Lower bounds from smaller clusters, for charges (+2, +2, −1, −2) of masses (5, 1.5, 1, 1)

Four point charges move in continuous three-dimensional space, with H = Σ pᵢ²/2mᵢ + Σᵢ<ⱼ qᵢqⱼ/rᵢⱼ and ħ = 1. Particles 1 to 4 have charges +2, +2, −1, −2 and masses 5, 1.5, 1, 1. E is the bottom of the spectrum, at zero total momentum. Labels such as 13 name groups of particles. Bound E by splitting H.

Bounds are rounded outwards (lower ones down, upper ones up), with each ν in the sums over pairs rounded down. Gaps, and percentages of them, come from the printed numbers.

If H is split into pieces, E is at least the sum of their ground energies. An attraction −g/r with kinetic energy νk²/2, where the momentum k is conjugate to the separation, has the ground energy −g²/(2ν). An isolated pair has ν = 1/mᵢ + 1/mⱼ:
attracting pairs | g | ν | energy alone
13 | 2 | 1.2 | −5/3
14 | 4 | 1.2 | −20/3
23 | 2 | 5/3 | −1.2
24 | 4 | 5/3 | −4.8

Drop the repulsions (12, 34) and divide each particle's kinetic energy equally among its attractions. Rounded down, the pairs get ν₁₃ = ν₁₄ = 0.6; ν₂₃ = ν₂₄ = 5/6, so E ≥ −½[4/0.6 + 16/0.6 + 4/(5/6) + 16/(5/6)] ≥ −28.667. Better, particle 1 gives all to 14; 2 gives all to 24; 3 gives 0.5 to 13 and 0.5 to 23; 4 gives 0.73 to 14 and 0.27 to 24. Then ν₁₃ = ν₂₃ = 0.5; ν₁₄ = 0.93; ν₂₄ = 0.9366, and E ≥ −½[2 × 4/0.5 + 16/0.93 + 16/0.9366] ≥ −25.144.

At zero total momentum p₁ can be eliminated, and any combination Σcₙpₙ with cⱼ − cᵢ = 1 (and c₁ = 0) is conjugate to the separation of i and j. A semidefinite program picks
k₁₃ = 0.21p₂ + p₃ + 0.1p₄, ν₁₃ = 0.759
k₁₄ = 0.44p₂ + 0.23p₃ + p₄, ν₁₄ = 1.017
k₂₃ = −0.36p₂ + 0.64p₃ − 0.08p₄, ν₂₃ = 0.839
k₂₄ = −0.64p₂ − 0.16p₃ + 0.36p₄, ν₂₄ = 1.268
To three decimals, Σνk² is 0.858p₂² + 1.189p₃² + 1.194p₄² + 0.398p₂·p₃ + 0.391p₂·p₄ + 0.388p₃·p₄, and twice the kinetic energy is 0.867p₂² + 1.2p₃² + 1.2p₄² + 0.4p₂·p₃ + 0.4p₂·p₄ + 0.4p₃·p₄. Unrounded, the latter minus the former is positive semidefinite. So E ≥ −½[4/0.759 + 16/1.017 + 4/0.839 + 16/1.268] ≥ −19.195.

A triple can also keep part of a repulsion. Each takes a positive part of the kinetic form, which fixes its three ν (rounded here, with their shares of the isolated values; the rest of each is spent in triples that lack that pair). Its energy is at least inf (hφ)/φ for its Hamiltonian h and any φ > 0 (Barta). Here log φ is a polynomial of 255 terms in compactified distances, and Bernstein expansions verify the infimum. With optimized shares:
134: potential −1.54/r₁₃ − 1.08/r₁₄ + 1.42/r₃₄, with ν₁₃ = 0.6134 (51%), ν₁₄ = 0.3150 (26%), ν₃₄ = 0.2881 (14%). Its pair 13 alone would have −1.933, and the triple is above −1.9505.
234: potential −1.14/r₂₃ − 0.48/r₂₄ + 0.58/r₃₄, with ν₂₃ = 0.7860 (47%), ν₂₄ = 0.3012 (18%), ν₃₄ = 0.1433 (7.2%). Its pair 23 alone would have −0.8267, and the triple is above −0.8325.
123: potential −0.46/r₁₃ − 0.86/r₂₃ + 0.36/r₁₂, with ν₁₃ = 0.4183 (35%), ν₂₃ = 0.6644 (40%), ν₁₂ = 0.0468 (5.4%). Its pair 23 alone would have −0.5566, and the triple is above −0.6734.
124: potential −2.92/r₁₄ − 3.52/r₂₄ + 3.64/r₁₂, with ν₁₄ = 0.8817 (73%), ν₂₄ = 1.3004 (78%), ν₁₂ = 0.2345 (27%). Its pair 14 alone would have −4.835, and the triple is above −4.9379.
So E ≥ −1.9505 − 0.8325 − 0.6734 − 4.9379 ≥ −8.395.

From above, 200 correlated Gaussians give E ≤ −7.887, in ball arithmetic. Relative to that energy:
pieces | E ≥ | gap | seconds
pairs, equal shares | −28.667 | 263% | –
pairs, tuned shares | −25.144 | 219% | –
pairs, mixed momenta | −19.195 | 143% | 0.03
triples | −8.395 | 6.4% | 110
Thus −8.395 ≤ E ≤ −7.887, from the row for triples. Triples close 96% of the gap that pairs leave.

The rest is uncertified. The triples' own trial energies add up to −8.329, so up to about 13% of their gap comes from bounding them, and the rest from the splitting. With the repulsions dropped, the best triples would give about −18.5. In the Gaussian state the repulsion is 2.55 (12) and 1.23 (34), or 33% of the pairs' gap of 11.308. Each triple's mean in that state exceeds its bound. The last column is the loss, relative to |E|, of the best splitting without that triple and its copies.
triple | mean | excess, over all copies | loss without it
134 | −1.7802 | 0.1703 | 12%
234 | −0.7360 | 0.0965 | 4.3%
123 | −0.5904 | 0.0830 | 2.2%
124 | −4.7806 | 0.1573 | 71%

The relaxations' optimal ⟨1/r⟩, beside the Gaussian state's:
pairs | coupling | pairs' optimum | triples' optimum | Gaussians
12 | +4 | dropped | 0.91 | 0.638
13 | −2 | 2.64 | 1.3 | 0.668
14 | −4 | 3.93 | 2.8 | 3.20
23 | −2 | 2.38 | 1.3 | 1.18
24 | −4 | 3.15 | 1.4 | 0.764
34 | +2 | dropped | 0.78 | 0.613